Order of two Bloch levels at k = (1/2, 1/2, 0) in a body-centred tetragonal lattice with space group I4

A particle in the infinite continuum has H = −∇² + V, with

V = −1.5 C₁ + 0.8 C₂
C₁ = cos x cos z + cos y cos z
C₂ = cos(2x + y) sin z + cos(x − 2y) sin z

The coordinates are the phases bᵢ·r of the conventional cell's reciprocal basis, so ∇² = ∂x² + ∂y² + 0.75∂z², with energies in units of ħ²b₁²/2m. Reciprocal vectors G = (h, j, l) have integer entries with h + j + l even, and |G|² = h² + j² + 0.75l².

At Bloch vector k = (1/2, 1/2, 0), sector A is odd under (x, y, z) → (−x, −y, z). Sector B is even under (−x, −y, z). Bound their lowest levels, E_A and E_B, and Δ = E_B − E_A.

Bounds are rounded outwards (lower ones down, upper ones up), and each term in a sum's upper bound is rounded up. Percentages and bounds on Δ come from the printed numbers.

Term by term V ≥ −(1.5×2 + 0.8×2) = −4.6, and subdividing the cell proves V ≥ v = −3.41.

Sector A has symmetrized waves of kinetic energy 0.5, 1.25, 1.25, …, of which seven are needed.

function | kinetic energy t | mean square
f₁ = sin(x/2 + y/2) | 0.5 | 1/2
f₂ = sin(3x/2 + y/2) sin z | 3.25 | 1/4
f₃ = sin(3x/2 + y/2) cos z | 3.25 | 1/4
f₄ = sin(x/2 + 3y/2) cos z | 3.25 | 1/4
f₅ = sin(3x/2 − 3y/2) sin z | 5.25 | 1/4
f₆ = sin(x/2 − 5y/2) sin z | 7.25 | 1/4
f₇ = sin(5x/2 + 3y/2) sin z | 9.25 | 1/4

C₁f₁ = (1/2) f₃ + (1/2) f₄
C₂f₁ = −(1/2) f₂ + (1/2) f₅ − (1/2) f₆ + (1/2) f₇
Vf₁ = −0.4 f₂ − 0.75 f₃ − 0.75 f₄ + 0.4 f₅ − 0.4 f₆ + 0.4 f₇

So f₁ has energy θ = 0.5, and squared couplings (after normalization) w₂ = 0.4²/2 = 0.08, w₃ = 0.75²/2 = 0.28125, w₄ = 0.75²/2 = 0.28125, w₅ = 0.4²/2 = 0.08, w₆ = 0.4²/2 = 0.08 and w₇ = 0.4²/2 = 0.08. W = V − v is nonnegative with mean 3.41 in f₁, so Cauchy–Schwarz gives W ≥ |Wf₁⟩⟨Wf₁|/⟨f₁, Wf₁⟩ (Aronszajn). This rank-one term lifts the lowest level of −∇² + v from −2.91 to at least E, for any E between that and the next level, −2.16, at which Σ w/(t + v − E) ≤ 3.41²/(E + 2.91) − 3.41. At E = −2.17 the left side is 0.6425/2.01 + 0.08/4.01 + 0.08/6.01 + 0.08/8.01 ≤ 0.320 + 0.020 + 0.014 + 0.010 = 0.364 and the right is at least 12.303, so E_A ≥ −2.17. V averages 0 in f₃, so f₁ + u f₃ has energy (0.5 − 0.75 u + 1.625 u²)/(1 + 0.5 u²), and u = 0.26 gives E_A ≤ 0.41.

Sector B starts at t = 0.5, 1.25, 1.25, …, of which eight are needed.

function | t | mean square
g₁ = cos(x/2 + y/2) | 0.5 | 1/2
g₂ = cos(x/2 − y/2) cos z | 1.25 | 1/4
g₃ = cos(3x/2 + y/2) cos z | 3.25 | 1/4
g₄ = cos(3x/2 + y/2) sin z | 3.25 | 1/4
g₅ = cos(x/2 + 3y/2) cos z | 3.25 | 1/4
g₆ = cos(3x/2 − 3y/2) sin z | 5.25 | 1/4
g₇ = cos(x/2 − 5y/2) sin z | 7.25 | 1/4
g₈ = cos(5x/2 + 3y/2) sin z | 9.25 | 1/4

C₁g₁ = g₂ + (1/2) g₃ + (1/2) g₅
C₂g₁ = (1/2) g₄ + (1/2) g₆ + (1/2) g₇ + (1/2) g₈
Vg₁ = −1.5 g₂ − 0.75 g₃ + 0.4 g₄ − 0.75 g₅ + 0.4 g₆ + 0.4 g₇ + 0.4 g₈

Here θ = 0.5, and w₂ = 1.5²/2 = 1.125, w₃ = 0.75²/2 = 0.28125, w₄ = 0.4²/2 = 0.08, w₅ = 0.75²/2 = 0.28125, w₆ = 0.4²/2 = 0.08, w₇ = 0.4²/2 = 0.08 and w₈ = 0.4²/2 = 0.08. Now W has mean 3.41, and E = −2.25 lies between −2.91 and −2.16. The sum is 1.125/0.09 + 0.6425/2.09 + 0.08/4.09 + 0.08/6.09 + 0.08/8.09 ≤ 12.500 + 0.308 + 0.020 + 0.014 + 0.010 = 12.852, against 3.41²/0.66 − 3.41 ≥ 14.208, so E_B ≥ −2.25. V averages 0 in g₂, so g₁ + u g₂ has energy (0.5 − 1.5 u + 0.625 u²)/(1 + 0.5 u²), and u = 1 gives E_B ≤ −0.25.

So far −2.66 ≤ Δ ≤ 1.92, which leaves the order open. Now let P project on a sector's n functions of least kinetic energy, listed above or not. Ritz's upper bound ignores the rest. Schur's lower bound keeps the couplings to them, but lowers V to −3.41 among them. Aronszajn's lowers W = V + 3.41 ≥ 0 to WP(PWP)⁻¹PW, and also bounds the second level, which Temple's inequality needs.

sector | n | Ritz (upper) | Schur | Aronszajn | Temple | (upper − best lower)/splitting | time
A | 1 | 0.50 | −2.17 | −2.17 | no bound | 325% | 4 ms
A | 3 | 0.50 | −1.18 | −1.01 | no bound | 184% | 5 ms
A | 9 | 0.28 | −0.12 | −0.01 | no bound | 35% | 5 ms
A | 20 | 0.243 | 0.199 | 0.201 | −0.177 | 5.1% | 7 ms
A | 44 | 0.2188 | 0.2171 | 0.2171 | 0.1860 | 0.21% | 11 ms
A | 107 | 0.217550 | 0.217521 | 0.217521 | 0.216419 | 0.0035% | 28 ms
A | 240 | 0.21752531 | 0.21752520 | 0.21752520 | 0.21751790 | 1.3×10⁻⁵% | 0.1 s
B | 1 | 0.50 | −2.57 | −2.25 | no bound | 335% | 3 ms
B | 3 | −0.24 | −1.38 | −1.16 | no bound | 112% | 3 ms
B | 9 | −0.46 | −0.93 | −0.80 | −2.88 | 41% | 3 ms
B | 20 | −0.577 | −0.617 | −0.615 | −0.735 | 4.6% | 5 ms
B | 44 | −0.6006 | −0.6044 | −0.6043 | −0.6268 | 0.45% | 10 ms
B | 107 | −0.603509 | −0.603552 | −0.603551 | −0.604096 | 0.0051% | 29 ms
B | 240 | −0.60354628 | −0.60354643 | −0.60354643 | −0.60354964 | 1.8×10⁻⁵% | 0.1 s

Hence −0.82107174 ≤ Δ ≤ −0.82107148, and B is lower. Among all the levels at this k (uncertified), E_A is band 2 and E_B is band 1.

First-order perturbation theory gives Δ = 0, missing the splitting. Second order gives 0.5 − 0.6425/2.75 − 0.08/4.75 − 0.08/6.75 − 0.08/8.75 ≈ 0.2285 for A, which is provably too high, by about 1.3% of |Δ|. For B it gives 0.5 − 1.125/0.75 − 0.6425/2.75 − 0.08/4.75 − 0.08/6.75 − 0.08/8.75 ≈ −1.2715, which is provably too low, by about 81% of |Δ|.

Against E_B ≈ −0.604, at n = 9 the Ritz value, −0.461, is 0.143 too high and the Schur bound, −0.930, is 0.326 too low. The omitted part of the state has mean kinetic energy 4.6 and mean potential −0.5 (uncertified), where the bound assumes −3.41. Giving every omitted function the least of their kinetic energies, 3.5, makes the Schur bound −1.160, which multiplies its error by 1.7. Using the floor −4.6 instead makes the Schur bound −1.562, which multiplies its error by 2.9.